Contact forces on a line: energy bounds for AAAABB with masses 1 : 4

Particles on a continuous line, at zero total momentum, have H = Σpᵢ²/2mᵢ − Σgᵢⱼ δ(xᵢ − xⱼ), with ħ = 1, masses m_A = 1 and m_B = 4, and couplings g_AA = 2, g_AB = 3 and g_BB = −1. Like particles are bosons. Bound the bottom E of the spectrum of AAAABB, and test its stability.

Bounds given as decimals are rounded outwards (lower ones down, upper ones up), and decimal values of ε down. Percentages come from the printed numbers.

Pairs. If the kinetic energy is shared out as Σaᵢⱼpᵢⱼ², with pᵢⱼ conjugate to xᵢ − xⱼ, each attractive pair contributes at least −g²/4a. With μ the reduced mass, the naive a = 1/(10μ) drops the pairs' overall motion, and Hall and Post's a = (mᵢ + mⱼ)/(2μΣm) does not. Their optimized version also mixes spectators' momenta into each pᵢⱼ (particles are numbered alphabetically). Percentages are gaps to the best upper bound, relative to its size.
The attractive pairs AA and AB get a = (1/5, 1/8) and E ≥ 6 × (−5) + 8 × (−18) = −174 (150%), or a = (1/6, 25/96) and E ≥ 6 × (−6) + 8 × (−216/25) = −2628/25 (51%). With p₁₂ = (p₁ − p₂)/2 and p₁₅ = (p₁ − p₅)/2 − (2/9)(p₂ + p₃ + p₄) − (1/6)p₆, the shares can be a = (0.21258, 0.27551), rounded down, and E ≥ −93.56 (34%).

Orderings. Cut space into the orderings of the particles, and split each contact's g into shares y and y′ for the two orderings that meet there. In one ordering, give the particles numbers u that step up by y from left to right. Completing the squares |∂ᵢΨ + 2mᵢuᵢΨ|², with Σmu shifted to 0, absorbs those shares and leaves the energy ε = −2[Σmu² − (Σmu)²/Σm], so E ≥ min ε. One choice is y = g/2. Another is Barta's, 2mᵢuᵢ = −∂ᵢ ln ψ for ψ = exp(−Σκᵢⱼ|xᵢ − xⱼ|) with κ = μg, and then ε is ψ's local energy. Mirror images are counted together.
Here κ = 1 (AA), 12/5 (AB) and −2 (BB).
ordering | ε for y = g/2 | 2mu from ψ | its ε
AAAABB | −154/3 | −39/5, −29/5, −19/5, −9/5, 58/5, 38/5 | −2003/25
AAABAB | −112 | −39/5, −29/5, −19/5, 34/5, 3, 38/5 | −1799/25
AAABBA | −803/24 | −39/5, −29/5, −19/5, 34/5, 14/5, 39/5 | −2291/25
AABAAB | −358/3 | −39/5, −29/5, 2, 1, 3, 38/5 | −1499/25
AABABA | −304/3 | −39/5, −29/5, 2, 1, 14/5, 39/5 | −1991/25
AABBAA | −55/2 | −39/5, −29/5, 2, −2, 29/5, 39/5 | −2387/25
ABAAAB | −400/3 | −39/5, −14/5, −1, 1, 3, 38/5 | −1103/25
ABAABA | −114 | −39/5, −14/5, −1, 1, 14/5, 39/5 | −319/5
BAAAAB | −154 | −38/5, −3, −1, 1, 3, 38/5 | −611/25
Halving is limited by BAAAAB, where u = (0, 3/2, 5/2, 7/2, 9/2, 6) and E ≥ −2[185 − 36²/12] = −154 (121%). Barta's choice is limited by AABBAA, and gives E ≥ −2387/25 (37%).

Best shares. Maximizing min ε, with y + y′ ≥ g at each contact, is a convex problem, whose solution is rounded here. The last column compares its multipliers with the orderings' probabilities in the best one-term trial state, each rounded so that they add up to 1.
ordering | y | ε | probability
AAAABB | 1, 1, 1, 2.1, −0.5 | −70.86 | 0.083 / 0.071
AAABAB | 1, 1, 2.2, 0.9, 0.08 | −70.94 | 0.109 / 0.103
AAABBA | 1, 1, 2.39, −0.5, 2.92 | −70.83 | 0.186 / 0.156
AABAAB | 1, 2.36, 0.8, 1, 0.25 | −70.80 | 0.111 / 0.125
AABABA | 1, 2.48, 0.61, 0.34, 2.75 | −71.10 | 0.206 / 0.189
AABBAA | 1, 2.66, −0.5, 2.66, 1 | −70.75 | 0.116 / 0.095
ABAAAB | 2.55, 0.64, 1, 1, 0.36 | −70.73 | 0.085 / 0.125
ABAABA | 2.64, 0.52, 1, 0.52, 2.64 | −71.23 | 0.084 / 0.094
BAAAAB | 0.45, 1, 1, 1, 0.45 | −70.84 | 0.020 / 0.042
So E ≥ −71.23, and with six decimals in y, E ≥ −70.91 (1.8%, 0.09 s).

Upper bounds. The state exp(−Σ c × gap between neighbours) is continuous if each rate c depends only on the two groups that the gap separates, and an ordering then has weight Π1/c, as does its mirror image.
Barta's ψ has c = 39/5 (A|AAABB), 38/5 (B|AAAAB), 68/5 (AA|AABB), 53/5 (AB|AAAB), 96/5 (BB|AAAA), 87/5 (AAA|ABB) and 58/5 (AAB|AAB), and the weighted mean of its ε gives E ≤ −64.10. Rates (7.3, 11, 13, 13, 19, 17, 14) give −68.74, and a sum of six such terms gives −69.66 (10 s).

Result. The same method bounds the fragments, whose energies are the break-up thresholds. For the whole cluster, −70.91 ≤ E ≤ −69.66. The thresholds obey E(AAABB) ≥ −42.55, E(AAAAB) ≥ −37.93, E(AAAB) + E(AB) ≥ −25.17 and E(AABB) + E(AA) ≥ −22.94, and the rest are no lower than the last, so AAAABB is stable by at least 27.